Two-electron density-matrix bounds for H₂GeAlH, (6e, 7o)

The model geometry is Cs, with these bond lengths in Å: Al–Ge 2.32; Al–H1 1.59; Ge–H2, Ge–H3 1.72. Angles: H2–Ge–Al 53°, H1–Al–Ge 157°. Dihedral: H2–Ge–Al–H1 −50°. H is the Coulomb Hamiltonian of 6 electrons in the 7 natural orbitals of a ¹A′ CASSCF/def2-SVP solution, with 21 inner orbitals (16 a′, 5 a″) kept full. This finite model is defined by its integrals in double precision, and its lower bounds say nothing about the continuum.

Orbitals (Cs labels; main atomic weights):
1 (a′): σ(Ge–H); Ge 4s 28%, H2/H3 1s 28%, Ge 4p 26%
2 (a″): σ(Ge–H); H2/H3 1s 59%, Ge 4p 26%
3 (a′): σ*(Al–Ge, Ge–H); Ge 4p 39%, Ge 4s 33%
4 (a″): σ*(Ge–H); Ge 4p 68%, H2/H3 1s 30%
5 (a′): σ*(Ge–H); Ge 4p 54%, H2/H3 1s 35%
6 (a′): mixed; Al 3p 38%, Al 3s 16%, non-valence 25%
7 (a″): on Al; Al 3p 58%, H2/H3 1s 9%, non-valence 30%

The determinant Φ with occupations |2220000⟩ lies at −2318.6271 hartree. E is H's lowest singlet eigenvalue, in millihartree (mEh) from there, and −E will be called the correlation energy. How closely does each positivity condition bound E, and what does it forbid?

Energy bounds are rounded outwards (lower ones down, upper ones up). The gaps and percentages that follow come from the printed numbers, and are rounded down where marked ≥.

⟨H⟩ is linear in the one- and two-electron density matrices (the moments), so its minimum under conditions that every state obeys is a lower bound, here certified in interval arithmetic. The minimizing moments are called the optimum. With annihilators a, occupations n = a†a and their total N, ⟨B†B⟩ ≥ 0 for any linear combination B of monomials aa (D), a†a† (Q) or a†a (G). For aaa (T1) or a†aa (T2), the three-electron terms cancel in ⟨B†B + BB†⟩ ≥ 0. The moments are spin-invariant, and obey the sum rules ⟨X(N − 6)⟩ = ⟨XS_z⟩ = 0 for X = 1 or a†a. So the 6 electrons form 6 singlet and 9 triplet pairs, and the 8 holes 10 and 18. The 353 distinct moments fill blocks of these sizes.
operators | A′ | A″
D, Q, spin 0 | 16 | 12
D, Q, spin 1 | 9 | 12
G, spin 0 | 25 | 24
G, spin 1 | 25 | 24
T1, spin 1/2 | 56 | 56
T1, spin 3/2 | 16 | 19
T2, spin 1/2 | 172 | 171
T2, spin 3/2 | 72 | 75

H couples Φ by V = 61 mEh to a function with occupations |2202000⟩ that lies Δ = 770 above it, so those two alone reach about Δ/2 − √(V² + Δ²/4) = −4.8. Full CI (254 ¹A′ functions) gives a state Ψ with the leading weights |2220000⟩ 0.951, |2202000⟩ 0.0049, |2111100⟩ 0.0046, |2022000⟩ 0.0036, |1211001⟩ 0.0035, |1121100⟩ 0.0034 and occupations 1.977, 1.963, 1.960, 0.037, 0.028, 0.019, 0.016. Ψ proves E ≤ −53.3490 and is numerically exact, so a lower bound's gap to that is its own slack. Among cheaper upper bounds, CISD (49 functions) gives −51.41, CISDT (131 functions) gives −52.00 and CISDTQ (218 functions) gives −53.3325.

In the ladder, Pauli caps each spin orbital at one electron. An eigenvalue is the least value of a condition's mean square over B with coefficients of norm 1, and the last column has those below −10⁻⁵ of the next two conditions, at each optimum.
conditions | E ≥ | gap | gap over −E | seconds | eigenvalues
D | −1076 | 1022.651 | 1917% | 0.08 | Q −2.0, G −5.9
D+Pauli | −911 | 857.651 | 1608% | 0.09 | Q −0.99, G −2.5
DQ | −187.8 | 134.451 | 252% | 0.1 | G −0.43, T1 −0.14
DG | −66.22 | 12.871 | 24% | 0.2 | Q −0.024, T1 −0.023
DQG | −63.90 | 10.551 | 20% | 0.2 | T1 −0.013, T2 −0.018
DQG+T1 | −55.63 | 2.281 | 4.3% | 0.5 | T2 −0.0037
DQG+T2 | −53.5455 | 0.1965 | 0.37% | 2.6 | T1 −0.00002
DQG+T1+T2 | −53.5452 | 0.1962 | 0.37% | 3.2 | –

D alone lets orbital 2 [σ(Ge–H)] hold 2.79 electrons, and Pauli closes 16% of the D gap.

The D+Pauli optimum violates Q, for example on orbitals 1, 2 [σ(Ge–H)]. Take B₁ = a†₁↑a†₁↓ and B₂ = a†₂↑a†₂↓.
rounded mean of | Ψ | D+Pauli
B₁†B₁ = (1−n₁↑)(1−n₁↓) = 1 − n₁↑ − n₁↓ + n₁↑n₁↓ | 0.005 | 0.218
B₂†B₂ = (1−n₂↑)(1−n₂↓) = 1 − n₂↑ − n₂↓ + n₂↑n₂↓ | 0.010 | −0.036
B₁†B₂ = a₁↓a₁↑a†₂↑a†₂↓ = a†₂↑a†₂↓a₁↓a₁↑ | 0.005 | −0.832
The last column's −0.036 for B₂ is already impossible, and the cross term makes it worse. For B = B₁ + B₂, ⟨B†B⟩ = 0.218 − 0.036 − 2×0.832 = −1.482, against 0.025 in Ψ. In all, Q closes 84% of the D+Pauli gap. Imposing this 2×2 block alone gives E ≥ −880, or 4.3% of the gain from Q. All of Q on these 2 orbitals gives E ≥ −854, or 7.9% of that gain.

The DQ optimum violates G, for example on orbitals 5 [σ*(Ge–H)] and 7 [on Al]. Take B₁ = a†₇↓a₅↓ and B₂ = a†₅↑a₇↑.
rounded mean of | Ψ | DQ
B₁†B₁ = n₅↓(1−n₇↓) = n₅↓ − n₅↓n₇↓ | 0.013 | −0.010
B₂†B₂ = (1−n₅↑)n₇↑ = n₇↑ − n₅↑n₇↑ | 0.007 | −0.012
B₁†B₂ = a†₅↓a₇↓a†₅↑a₇↑ = a†₅↑a†₅↓a₇↓a₇↑ | 0.004 | 0.037
The last column's −0.012 for B₂ is already impossible, and the cross term makes it worse. For B = B₁ − B₂, ⟨B†B⟩ = −0.010 − 0.012 − 2×0.037 = −0.096, against 0.012 in Ψ. In all, G closes 92% of the DQ gap. Imposing this 2×2 block alone gives E ≥ −184.0, or 3.1% of the gain from G. All of G on these 2 orbitals gives E ≥ −182.3, or 4.4% of that gain.

The DG optimum violates Q, for example on orbitals 2 [σ(Ge–H)], 3 [σ*(Al–Ge, Ge–H)] and 4 [σ*(Ge–H)]. Take B₁ = a†₄↑a†₄↓, B₂ = a†₃↑a†₃↓ and B₃ = a†₂↑a†₂↓.
rounded mean of | Ψ | DG
B₁†B₁ = (1−n₄↑)(1−n₄↓) = 1 − n₄↑ − n₄↓ + n₄↑n₄↓ | 0.9734 | 0.9739
B₂†B₂ = (1−n₃↑)(1−n₃↓) = 1 − n₃↑ − n₃↓ + n₃↑n₃↓ | 0.0121 | 0.0160
B₃†B₃ = (1−n₂↑)(1−n₂↓) = 1 − n₂↑ − n₂↓ + n₂↑n₂↓ | 0.0096 | 0.0140
B₁†B₂ = a₄↓a₄↑a†₃↑a†₃↓ = a†₃↑a†₃↓a₄↓a₄↑ | −0.0701 | −0.0893
B₁†B₃ = a₄↓a₄↑a†₂↑a†₂↓ = a†₂↑a†₂↓a₄↓a₄↑ | −0.0596 | −0.0848
B₂†B₃ = a₃↓a₃↑a†₂↑a†₂↓ = a†₂↑a†₂↓a₃↓a₃↑ | 0.0071 | −0.0035
For B = B₁ + 5B₂ + 5B₃, the last column gives ⟨B†B⟩ = 0.9739 + 25×0.0160 + 25×0.0140 − 10×0.0893 − 10×0.0848 − 50×0.0035 = −0.1921, against 0.5739 in Ψ. In all, Q closes 18% of the DG gap. Imposing this 3×3 block alone gives E ≥ −66.20, or 0.9% of the gain from Q. All of Q on these 3 orbitals gives E ≥ −66.20, or 0.9% of that gain.

The DQG optimum violates T1, for example on orbitals 3 [σ*(Al–Ge, Ge–H)], 4, 5 [σ*(Ge–H)] and 6 [mixed]. Take B₁ = a₅↑a₄↑a₃↑ and B₂ = a₆↑a₄↑a₃↑ (braces are anticommutators).
rounded mean of | Ψ | DQG
{B₁†, B₁} = n₃↑n₄↑n₅↑ + (1−n₃↑)(1−n₄↑)(1−n₅↑) = 1 − n₃↑ − n₄↑ − n₅↑ + n₃↑n₄↑ + n₃↑n₅↑ + n₄↑n₅↑ | 0.0049 | 0.0016
{B₂†, B₂} = n₃↑n₄↑n₆↑ + (1−n₃↑)(1−n₄↑)(1−n₆↑) | 0.0064 | 0.0011
{B₁†, B₂} = [n₃↑n₄↑ − (1−n₃↑)(1−n₄↑)]a†₅↑a₆↑ = −(1 − n₃↑ − n₄↑)a†₅↑a₆↑ | −0.0024 | −0.0033
In the last column the cross term's size exceeds the Cauchy–Schwarz limit √(0.0016×0.0011) = 0.0013. For B = B₁ + B₂, ⟨B†B + BB†⟩ = 0.0016 + 0.0011 − 2×0.0033 = −0.0039, against 0.0065 in Ψ. In all, T1 closes 78% of the DQG gap. Imposing this 2×2 block alone gives E ≥ −63.81, or 1.1% of the gain from T1. All of T1 on these 4 orbitals gives E ≥ −63.81, or 1.1% of that gain.

The DQG optimum violates T2, for example on orbitals 1 [σ(Ge–H)] and 4, 5 [σ*(Ge–H)]. Take B₁ = a†₅↓a₄↑a₁↓ and B₂ = a†₄↓a₅↑a₁↓.
rounded mean of | Ψ | DQG
{B₁†, B₁} = n₁↓n₄↑(1−n₅↓) + (1−n₁↓)(1−n₄↑)n₅↓ = n₅↓ + n₁↓n₄↑ − n₁↓n₅↓ − n₄↑n₅↓ | 0.0144 | 0.0198
{B₂†, B₂} = n₁↓(1−n₄↓)n₅↑ + (1−n₁↓)n₄↓(1−n₅↑) | 0.0090 | 0.0011
{B₁†, B₂} = −[n₁↓ + (1−n₁↓)]a†₄↑a†₄↓a₅↓a₅↑ = −a†₄↑a†₄↓a₅↓a₅↑ | −0.0078 | −0.0074
In the last column the cross term's size exceeds the Cauchy–Schwarz limit √(0.0198×0.0011) = 0.0047. For B = B₁ + 2B₂, ⟨B†B + BB†⟩ = 0.0198 + 4×0.0011 − 4×0.0074 = −0.0054, against 0.0192 in Ψ. In all, T2 closes 98% of the DQG gap. Imposing this 2×2 block alone gives E ≥ −63.85, or 0.5% of the gain from T2. All of T2 on these 3 orbitals gives E ≥ −63.76, or 1.4% of that gain.

T2 closes 91% of the DQG+T1 gap. Its eigenvalue −0.0037 at that optimum belongs to B = 0.28 a†₁↓a₂↓a₂↑ + 0.28 a†₄↑a₅↑a₂↑ + 0.24 a†₅↓a₇↓a₂↑ + 0.21 a†₄↓a₅↓a₂↑ − 0.19 a†₂↓a₃↓a₂↑ + …

The optima's moments, here and above, are uncertified. In this selection, n with no arrow counts both spins, and S is an orbital's spin.
rounded mean of | Ψ | DQG+T1+T2 | DQG+T1 | DQG | DQ
n₁ | 1.977 | 1.977 | 1.975 | 1.964 | 1.879
n₂ | 1.963 | 1.963 | 1.962 | 1.958 | 1.884
n₃ | 1.960 | 1.959 | 1.957 | 1.950 | 1.871
n₄ | 0.037 | 0.038 | 0.041 | 0.044 | 0.095
n₅ | 0.028 | 0.028 | 0.028 | 0.035 | 0.090
n₆ | 0.019 | 0.019 | 0.021 | 0.026 | 0.094
n₇ | 0.016 | 0.016 | 0.017 | 0.023 | 0.088
a†₄↑a†₄↓a₃↓a₃↑ | −0.070 | −0.071 | −0.073 | −0.087 | −0.136
a†₄↑a†₄↓a₂↓a₂↑ | −0.060 | −0.060 | −0.063 | −0.073 | −0.145
a†₅↑a†₅↓a₃↓a₃↑ | −0.051 | −0.051 | −0.052 | −0.047 | −0.099
S₄·S₅ | −0.006 | −0.006 | −0.005 | −0.005 | −0.027
S₁·S₂ | −0.004 | −0.004 | −0.004 | −0.003 | 0.004

So −53.5452 ≤ E ≤ −53.3490. CISD provably holds at least 51.41/63.90 ≥ 80.4% of the correlation energy by DQG, and 51.41/53.5452 ≥ 96.0% by DQG+T1+T2.